Bounds from closed walks for the Hubbard model on the two-leg ladder at n = 1

Spin-½ electrons move on an infinite one-dimensional lattice with sites A and B in each cell. Each cell's bonds, with the far end's cell offset in brackets, are of two types:
  α (legs): A–A(1), B–B(1), with t = 1
  β (rungs): A–B, with t = 1.5
Each site has three bonds.

  H = −Σ_bonds t T_ij + Σ_sites U d_i,

with T_ij = Σ_σ (c†_iσ c_jσ + h.c.), n_i = n_i↑ + n_i↓ and d_i = n_i↑ n_i↓. Here U = 10. There is n = 1 electron per site, and e is the ground-state energy per site. What do closed walks prove about e and ⟨d⟩?

Bounds are rounded outwards (lower ones down, upper ones up). Gaps come from the printed bounds, as does the percentage after “at least”, which is rounded down.

The Langer–Mattis bound. The lattice is bipartite, so averaging over particle–hole conjugation makes every ⟨n_iσ⟩ = ½. Then b_iσ = (2n_i,−σ − 1)c_iσ has {b, b†} = 1 and ⟨{c, b†}⟩ = 0, so c and b obey Pauli's principle as two orbitals would. Since d = (c†b + b†c)/4 + n_σ/2, H is quadratic in them apart from U/4 per site, and a level ε of the hopping matrix gives the block [[ε, 1.25], [1.25, 0]] for each spin. Filling the negative levels gives
  e ≥ 2.5 − avg √(ε² + 6.25),
where avg is the mean over that matrix's spectrum. The Fermi sea in a staggered magnetic field ±Δ has ⟨d_i⟩ = ¼ − m_i², m_i being its staggered shift of ⟨n_i↑⟩. With |U|m² ≥ 2Δm − Δ²/|U|,
  e ≤ 2.5 + Δ²/10 − avg √(ε² + Δ²).

At wave number k the levels solve ε² + (4 cos k)ε − 0.25 + 2 cos 2k = 0. Let w count the walks of j steps to each site, weighted by the product of their t. Then Σw², averaged over the start, is M_2j = avg ε^2j.
  From A (and likewise B), by j:
    1: 1.5 on B; 1 on A(−1), A(1). Σw² = 4.25.
    2: 4.25 on A; 3 on B(−1), B(1); 1 on A(−2), A(2). Σw² = 38.0625.
    3: 12.375 on B; 9.75 on A(−1), A(1); 4.5 on B(−2), B(2); 1 on A(−3), A(3). Σw² ≈ 385.77.
    4: 38.0625 on A; 31.5 on B(−1), B(1); 17.5 on A(−2), A(2); 6 on B(−3), B(3); 1 on A(−4), A(4). Σw² ≈ 4119.8.
Carried on to j = 6, this gives M_2 = 4.25, M_4 = 38.0625, M_6 ≈ 385.77, M_8 ≈ 4119.8, M_10 ≈ 45318 and M_12 ≈ 508120. Numbers marked ≈ are rounded from exact fractions, which the later steps use.

In x = ε², the square root has negative even derivatives and positive odd ones. So Gauss's quadrature overestimates its mean, and Radau's, with an extra node at x = 0, underestimates it.
  One Gauss node, at M_2: e ≥ 2.5 − √(4.25 + 6.25) ≥ −0.7404.
  One Radau node, at M_4/M_2 = 609/68 with weight M_2²/M_4 = 289/609, and Δ = 4.6: 2.5 + 2.116 − (320/609) × 4.6 − (289/609)√(609/68 + 21.16) gives e ≤ −0.4053.
More nodes are zeros of the orthogonal polynomials P_(j+1) = εP_j − a_j P_(j−1), with a_j = 4.25, 80/17, 763/340, 13787/3815, ≈2.7968, ≈3.1273. An equation with ≈ has rounded coefficients, and the nodes solve the exact one. Each sum is of weight × square root, and its bound is certified from unrounded values.
  Gauss, to M_6: 80x² − 896x + 763 = 0 at 0.92854 and 10.27146; 0.64449 × 2.67928 + 0.35551 × 4.06466 ≈ 3.17180, so e ≥ −0.6718.
  Radau, to M_8, Δ = 4.6: 12208x² − 180848x + 511553 = 0 at 3.80698 and 11.00691; 0.40585 × 4.60000 + 0.31802 × 4.99670 + 0.27613 × 5.67159 ≈ 5.02206, so e ≤ −0.4060.
  Gauss, to M_10: x³ − 17.611x² + 73.227x − 26.674 ≈ 0 at 0.40230, 5.82426 and 11.38410; 0.52451 × 2.57921 + 0.24713 × 3.47480 + 0.22836 × 4.19930 ≈ 3.17050, so e ≥ −0.6705.
  Radau, to M_12, Δ = 4.6: x³ − 20.738x² + 119.55x − 157.72 ≈ 0 at 1.87248, 7.25386 and 11.61161; 0.33721 × 4.60000 + 0.26159 × 4.79922 + 0.20615 × 5.33047 + 0.19505 × 5.72465 ≈ 5.02206, so e ≤ −0.4060.
Walks of 16, 24 or 32 steps give −0.6705 ≤ e ≤ −0.4060, in <0.1 s. By Radau's rule the lower formula is at most −0.6704.

Anderson's bound instead spreads one cell of H − μN over equivalent terms of an operator h on the sites A0 B0 A1 B1 A2 B2, numbered from 1, and takes its lowest level over all particle numbers. Sites are named by position, so B1 is site B of cell 1. The best weights, at μ = 5.8, round to
  h = −2(T_13 + T_24 + T_35 + T_46)/4 − 0.32(T_12 + T_56)/2 − 1.18 T_34 + 3.3(d_1 + d_2 + d_5 + d_6)/4 + 16.7(d_3 + d_4)/2 − 2.72(n_1 + n_2 + n_5 + n_6)/4 − 8.88(n_3 + n_4)/2.
With 0, 1, 2, … electrons the lowest levels are about 0.00, −5.72, −9.78, −10.61, −11.38, −12.10, −12.717, −12.63, −12.45, −12.22, −11.92, −8.39, −3.20. The proved minimum gives e ≥ [−12.7174 + 5.8 × 2]/2 = −0.5587.
Below, U varies, and the best bounds' gap is relative to |upper bound|.
U | Langer–Mattis | cluster | upper bound | gap
2.5 | −1.2313 | −1.2988 | −1.0749 | 15%
5 | −0.9771 | −0.9353 | −0.7217 | 30%
10 | −0.6705 | −0.5587 | −0.4060 | 38%
20 | −0.3931 | −0.2968 | −0.2100 | 41%
40 | −0.2080 | −0.1504 | −0.1059 | 42%
The cluster is better at U = 5, 10, 20 and 40. At large U the two formulas tend to −8.5/|U| and −4.25/|U|.

At U = 10, a matrix-product state of bond dimension 100 improves the upper bound to −0.5124, so at least 40% of the gap between the two 32-step bounds lies on the upper side. Thus −0.5587 ≤ e ≤ −0.5124. The lower bound comes from the cluster, as worked above. Since e is concave in U with slope ⟨d⟩, the chord to U = 20 gives ⟨d⟩ ≥ (−0.2968 + 0.5124)/10 ≥ 0.021, and that to U = 5 gives ⟨d⟩ ≤ (−0.5124 + 0.9353)/5 ≤ 0.085. Uncertified, the lower formula's slope is 0.044, and the best trial state has 0.040.